Temple's inequality for the Bose–Hubbard model on a square

The bonds ⟨ij⟩ are 1–2, 1–4, 2–3, 3–4. N bosons have H = −Σ t(bᵢ†bⱼ + bⱼ†bᵢ) + Σ U nᵢ(nᵢ − 1)/2. Enclose the lowest eigenvalue E₀ for
  (a) N = 3; t = 2; U = −1
  (b) N = 3; t = 1; U = 4
  (c) N = 3; t = 1; U = 20

Bounds on energies and overlaps are rounded outwards (lower ones down, upper ones up). Percentages come from the rounded numbers as printed.

(a) Use the symmetric wavefunction ψ of the N positions, labelled by the sites' occupations. A hop from a site with n bosons then carries a factor n. No off-diagonal element is positive, so by Perron–Frobenius some ground state is nonnegative and has every symmetry. Up to the site permutations (1 2 3 4) and (1 3), the amplitudes (with their weights) are ψ₁ on 3000 (4), ψ₂ on 2100 (24), ψ₃ on 2010 (12), ψ₄ on 1110 (24). The weight w counts the configurations that share an amplitude, times N!/Π nᵢ!. H is symmetric for the squared norm Σ wψ², and ⟨H⟩ = Σ wψ(Hψ)/Σ wψ². On the amplitudes, H acts as
  (Hψ)₁ = −3ψ₁ − 12ψ₂
  (Hψ)₂ = −2ψ₁ − 5ψ₂ − 2ψ₃ − 4ψ₄
  (Hψ)₃ = −4ψ₂ − ψ₃ − 8ψ₄
  (Hψ)₄ = −4ψ₂ − 4ψ₃ − 4ψ₄

Delete row and column 2. What is left maps (1, 1, 1) to (−3, −9, −8), so none of its levels is below the smallest entry-by-entry ratio of the second vector to the first (Barta). By interlacing, the second level of these equations is at least β = −9. Then ⟨(H − E₀)(H − β)⟩ ≥ 0 gives E₀ ≥ ⟨H⟩ − σ²/(β − ⟨H⟩), for a state of variance σ² with ⟨H⟩ < β (Temple), while E₀ ≤ ⟨H⟩.

ψ = (4, 3, 3, 3) has Hψ = (−48, −41, −39, −36), and
  ⟨ψ|ψ⟩ = 64 + 216 + 108 + 216 = 604
  ⟨ψ|Hψ⟩ = −768 − 2952 − 1404 − 2592 = −7716
  ⟨Hψ|Hψ⟩ = 9216 + 40344 + 18252 + 31104 = 98916
So ⟨H⟩ = −7716/604 = −1929/151 ≤ −12.7748 and σ² = 98916/604 − (7716/604)² ≈ 0.5718. In terms of the three sums, Temple's bound is (β⟨ψ|Hψ⟩ − ⟨Hψ|Hψ⟩)/(β⟨ψ|ψ⟩ − ⟨ψ|Hψ⟩), so E₀ ≥ [−9·(−7716) − 98916]/[−9·604 + 7716] = −1228/95 ≥ −12.9264.

ψ = (16, 13, 12, 11) has Hψ = (−204, −165, −152, −144), and
  ⟨ψ|ψ⟩ = 1024 + 4056 + 1728 + 2904 = 9712
  ⟨ψ|Hψ⟩ = −13056 − 51480 − 21888 − 38016 = −124440
  ⟨Hψ|Hψ⟩ = 166464 + 653400 + 277248 + 497664 = 1594776
So ⟨H⟩ = −124440/9712 ≤ −12.8130 and σ² = 1594776/9712 − (124440/9712)² ≈ 0.0334. Then E₀ ≥ [−9·(−124440) − 1594776]/[−9·9712 + 124440] ≥ −12.8218. This state's squared overlap with the ground state is at least (β − ⟨H⟩)/(β − E₀) (Eckart), and so by the lower bound at least 0.997.

Hence −12.8218 ≤ E₀ ≤ −12.8130, a gap of 0.090% of the trial energy's depth below the best unsymmetrized configuration (at −3). Numerically (uncertified) E₀ ≈ −12.81577, so the lower bound has 69% of the slack.

(b) Now
  (Hψ)₁ = 12ψ₁ − 6ψ₂
  (Hψ)₂ = −ψ₁ + 2ψ₂ − ψ₃ − 2ψ₄
  (Hψ)₃ = −2ψ₂ + 4ψ₃ − 4ψ₄
  (Hψ)₄ = −2ψ₂ − 2ψ₃ − 2ψ₄

Delete row and column 4. What is left maps (2, 3, 2) to (6, 2, 2), so β = 2/3.

ψ = (1, 2, 2, 4) has Hψ = (0, −7, −12, −16), and
  ⟨ψ|ψ⟩ = 4 + 96 + 48 + 384 = 532
  ⟨ψ|Hψ⟩ = −336 − 288 − 1536 = −2160
  ⟨Hψ|Hψ⟩ = 1176 + 1728 + 6144 = 9048
So ⟨H⟩ = −2160/532 = −540/133 ≤ −4.0601 and σ² = 9048/532 − (2160/532)² ≈ 0.5227. Then E₀ ≥ [(2/3)·(−2160) − 9048]/[(2/3)·532 + 2160] = −171/41 ≥ −4.1708.

ψ = (2, 6, 8, 13) has Hψ = (−12, −24, −32, −54), and
  ⟨ψ|ψ⟩ = 16 + 864 + 768 + 4056 = 5704
  ⟨ψ|Hψ⟩ = −96 − 3456 − 3072 − 16848 = −23472
  ⟨Hψ|Hψ⟩ = 576 + 13824 + 12288 + 69984 = 96672
So ⟨H⟩ = −23472/5704 = −2934/713 ≤ −4.1150 and σ² = 96672/5704 − (23472/5704)² ≈ 0.0148. Then E₀ ≥ [(2/3)·(−23472) − 96672]/[(2/3)·5704 + 23472] ≥ −4.1182. This state's squared overlap with the ground state is at least 0.999.

Hence −4.1182 ≤ E₀ ≤ −4.1150, a gap of 0.078% of the trial energy's depth below the best unsymmetrized configuration (at 0). Numerically E₀ ≈ −4.11610, so the lower bound has 66% of the slack.

(c) Now
  (Hψ)₁ = 60ψ₁ − 6ψ₂
  (Hψ)₂ = −ψ₁ + 18ψ₂ − ψ₃ − 2ψ₄
  (Hψ)₃ = −2ψ₂ + 20ψ₃ − 4ψ₄
  (Hψ)₄ = −2ψ₂ − 2ψ₃ − 2ψ₄

Delete row and column 4. What is left maps (1, 3, 2) to (42, 51, 34), so β = 17.

ψ = (0, 0, 1, 4) has Hψ = (0, −9, 4, −10), and
  ⟨ψ|ψ⟩ = 12 + 384 = 396
  ⟨ψ|Hψ⟩ = 48 − 960 = −912
  ⟨Hψ|Hψ⟩ = 1944 + 192 + 2400 = 4536
So ⟨H⟩ = −912/396 = −76/33 ≤ −2.3030 and σ² = 4536/396 − (912/396)² ≈ 6.1506. Then E₀ ≥ [17·(−912) − 4536]/[17·396 + 912] = −1670/637 ≥ −2.6217.

ψ = (0, 1, 2, 10) has Hψ = (−6, −4, −2, −26), and
  ⟨ψ|ψ⟩ = 24 + 48 + 2400 = 2472
  ⟨ψ|Hψ⟩ = −96 − 48 − 6240 = −6384
  ⟨Hψ|Hψ⟩ = 144 + 384 + 48 + 16224 = 16800
So ⟨H⟩ = −6384/2472 = −266/103 ≤ −2.5825 and σ² = 16800/2472 − (6384/2472)² ≈ 0.1267. Then E₀ ≥ [17·(−6384) − 16800]/[17·2472 + 6384] = −5222/2017 ≥ −2.5890. This state's squared overlap with the ground state is at least 0.999.

Hence −2.5890 ≤ E₀ ≤ −2.5825, a gap of 0.25% of the trial energy's depth below the best unsymmetrized configuration (at 0). Numerically E₀ ≈ −2.58651, so the upper bound has 62% of the slack.